Delsarte–Yudin bounds for 39 particles on the sphere S² with the inverse-cube repulsion 1/r³

N = 39 classical particles lie on the unit sphere in ℝ³, and r is the chord between two. The energy E sums 1/r³ over all 741 pairs, and E₀ is its minimum.

Bounds are rounded outwards (lower ones down, upper ones up). Gaps come from the printed bounds, and shares of the gap are rounded so that they add up.

With t = x·y = 1 − r²/2, a pair has f(t) = 1/(2 − 2t)^(3/2). The zonal polynomials of S² are P₁ = t, P₂ = (3t² − 1)/2, P₃ = (5t³ − 3t)/2, P₄ = (35t⁴ − 30t² + 3)/8, P₅ = (63t⁵ − 70t³ + 15t)/8, P₆ = (231t⁶ − 315t⁴ + 105t² − 5)/16, P₇ = (429t⁷ − 693t⁵ + 315t³ − 35t)/16, … By the addition theorem, each structure factor S_k = 1 + (2/39) Σ_pairs P_k(t) is a sum of squares. For h = Σ c_k P_k,
E = 760.5 c₀ − 19.5 h(1) + Σ_pairs (f − h) + 19.5 Σ_(k≥1) c_k S_k,
so E₀ ≥ 760.5 c₀ − 19.5 h(1) if h ≤ f and c₁, c₂, … ≥ 0.

Where should h touch f? The uniform moments are ⟨t^j⟩ = 0, 1/3, 0, 1/5, 0, 1/7, 0, 1/9, 0, … If S₁ to S_m vanished, a particle's 38 partners would have Σ t^j = 39⟨t^j⟩ − 1 = −1, 12, −1, 34/5, −1, 32/7, −1, 10/3, −1, … up to j = m. Rule m, the Gauss or Radau quadrature for these sums, puts w partners at each root t of a polynomial. As f's derivatives are nonnegative, its Hermite interpolant there is an h ≤ f. Each has c_k ≥ 0, and proves E₀ ≥ 19.5 Σ w f. The last column is the rule's own 1 + Σ w P_(m+1)(t), which no real configuration can make negative. The table skips some m, and its entries are calculated from the unrounded t and w.
m | polynomial | t (w) | f(t) | lower bound | S_(m+1)
1 | 38t + 1 | −1/38 (38) | 0.3400 | 251 | −18
2 | (t + 1)(37t − 11) | −1 (9.48), 11/37 (28.52) | 0.1250, 0.6002 | 356 | −19
3 | 35t² + 2t − 11 | −0.590 (18.92), 0.533 (19.08) | 0.1764, 1.107 | 476 | −13
4 | (t + 1)(55t² − 18t − 11) | −1 (4.19), −0.313 (19.36), 0.640 (14.45) | 0.1250, 0.2351, 1.636 | 559 | −13
6 | (t + 1)(315t³ − 95t² − 135t + 19) | −1 (2.34), −0.593 (12.3), 0.134 (14.59), 0.761 (8.78) | 0.1250, 0.1759, 0.4385, 3.021 | 689.6 | −9.6
7 | 805t⁴ + 140t³ − 630t² − 60t + 57 | −0.868 (6.44), −0.373 (12.1), 0.276 (12.23), 0.791 (7.23) | 0.1385, 0.2197, 0.5742, 3.707 | 729.1 | −6.9
8 | (t + 1)(399t⁴ − 84t³ − 266t² + 36t + 19) | −1 (1.46), −0.739 (8.13), −0.220 (11.44), 0.362 (10.59), 0.807 (6.38) | 0.1250, 0.1542, 0.2623, 0.6944, 4.181 | 749.9 | −5.7
9 | 294t⁵ + 105t⁴ − 280t³ − 70t² + 50t + 5 | −0.916 (4.14), −0.585 (8.44), −0.093 (10.28), 0.420 (9.25), 0.816 (5.88) | 0.1333, 0.1772, 0.3096, 0.8008, 4.483 | 760.30 | −2.2
10 | (t + 1)(693t⁵ + 105t⁴ − 630t³ − 70t² + 105t + 5) | −1 (0.81), −0.849 (4.9), −0.510 (8.1), −0.047 (9.61), 0.436 (8.81), 0.818 (5.76) | 0.1250, 0.1407, 0.1906, 0.3301, 0.8343, 4.550 | 762.22 | 3.6
At m = 11, 231t⁶ + 462t⁵ − 105t⁴ − 420t³ − 35t² + 70t + 5 has a root outside (−1, 1). Rule 10 has S₁₂ = 10, S₁₃ = −3.7, S₁₄ = −1.4, S₁₅ = 0.68, S₁₆ = 0.29.

For an explicit h of degree 6, round the nodes to −1, −0.6, −0.6, 0.15, 0.15, 0.75, 0.75 (doubled where h is tangent). Calculated unrounded and shown to 4 decimals, f's divided differences are
order 0: 0.125, 0.1747, 0.1747, 0.4512, 0.4512, 2.8284, 2.8284
order 1: 0.1242, 0.1638, 0.3686, 0.7962, 3.9621, 16.9706
order 2: 0.0989, 0.2731, 0.5701, 5.2766, 21.6807
order 3: 0.1515, 0.3959, 3.4863, 27.3402
order 4: 0.2125, 2.2892, 17.6696
order 5: 1.1867, 11.3929
order 6: 5.8321
h = 0.125 + 0.1242(t + 1) + 0.0989(t + 1)(t + 0.6) + 0.1515(t + 1)(t + 0.6)² + 0.2125(t + 1)(t + 0.6)²(t − 0.15) + 1.1867(t + 1)(t + 0.6)²(t − 0.15)² + 5.8321(t + 1)(t + 0.6)²(t − 0.15)²(t − 0.75)
= 0.3258 + 0.8252t + 0.4549t² − 2.6944t³ − 0.4634t⁴ + 7.8936t⁵ + 5.8321t⁶
= 1.2179 + 2.5915 P₁ + 2.8156 P₂ + 2.4305 P₃ + 1.7119 P₄ + 1.0024 P₅ + 0.404 P₆.
Here f − h = (t + 1)(t + 0.6)²(t − 0.15)²(t − 0.75)² f⁽⁷⁾(ξ)/5040 ≥ 0, h(1) = 12.1738 and E₀ ≥ 688.

Rule 10 violates S₁₃ ≥ 0. Linear programs go further, with h ≤ f proved in interval arithmetic.
degree | k > 10 held at S_k ≈ 0 | nearest shells t (w) with w ≥ 0.01, uncertified | lower bound | next S_k ≤ −0.002 (k ≤ 30) | seconds
13 | 13 | −0.039 (9.42), 0.438 (8.75), 0.818 (5.75) | 762.36 | S₁₄ = −5.1 | 0.07
14 | 13, 14 | −0.007 (8.3), 0.442 (8.56), 0.818 (5.73) | 762.67 | S₁₅ = −4.7 | 0.07
15 | 13, 14, 15 | 0.086 (4.86), 0.45 (8.15), 0.819 (5.7) | 763.04 | S₁₆ = −4.1 | 0.07
16 | 13, 14, 15, 16 | 0.212 (3.34), 0.463 (7.34), 0.819 (5.67) | 763.40 | S₁₇ = −3.5 | 0.1
30 | 13, 14, 15, 16, 17, 18, 19, 22, 25, 26, 27, 28, 29 | 0.346 (4.86), 0.498 (4.71), 0.82 (5.61) | 763.83 | – | 0.1

The best of 1000 numerical descents has, numerically, the point group D3h, 6 kinds of site (12 + 6 + 6 + 6 + 6 + 3) and the Delaunay coordinations 5 (×12), 6 (×27), with t from −0.997 to 0.847. Its verified energy gives 763.83 ≤ E₀ ≤ 768.96. Relative to the upper bound, the gap is 67% at degree 1, 54% at 2, 38% at 3, 27% at 4, 10% at 6, 5.2% at 7, 2.5% at 8, 1.1% at 9, 0.88% at 10, 0.86% at 13, 0.82% at 14, 0.77% at 15, 0.72% at 16 and 0.67% at 30.

Of the remaining gap of 5.13, Σ (f − h) supplies 50.6% (all shares are uncertified, and from unrounded values). Here the trial's pairs are assigned to the relaxed optimum's nearest shell in t, for the first 7 of 12:
r | partners, relaxed | partners, trial | share of gap
0.600 | 5.61 | 5.69 | 49.5%
1.002 | 4.71 | 4.92 | 0.8%
1.144 | 4.86 | 4.92 | 0.3%
1.439 | 7.04 | 6.15 | under 0.1%
1.580 | 3.27 | 2.92 | under 0.1%
1.601 | 0.38 | 1.85 | under 0.1%
1.730 | 1.66 | 1.08 | under 0.1%
The S_k supply 49.4%, with 15.1% from those that the next table leaves out. Forbidding P_k at degree 30 adds the last column to the relative gap. A 0 means zero within the solvers' tolerance.
k | c_k | relaxed S_k | trial S_k | share of gap | loss
1 | 3.66 | 0 | 0 | 0% | 83%
2 | 4.39 | 0 | 0.00044 | 0.7% | 62%
6 | 1.94 | 0 | 0.0099 | 7.3% | 13%
8 | 0.629 | 0 | 0.0090 | 2.2% | 3.8%
9 | 0.262 | 0 | 0.035 | 3.5% | 1.5%
10 | 0.0690 | 0 | 0.50 | 13.2% | 0.087%
11 | 0 | 5.9 | 5.6 | 0% | 0
12 | 0 | 4.0 | 3.0 | 0% | 0
13 | 0.0229 | 0 | 0.14 | 1.2% | 0.11%
14 | 0.0406 | 0 | 0.40 | 6.2% | 0.11%

No slack term can exceed the gap, so a ground state has every r ≥ 0.38 (by interval bounds on the last f − h; the trial's least is 0.554) and S₁ ≤ 5.13/(19.5c₁) ≤ 0.072, or |Σx| ≤ 1.7.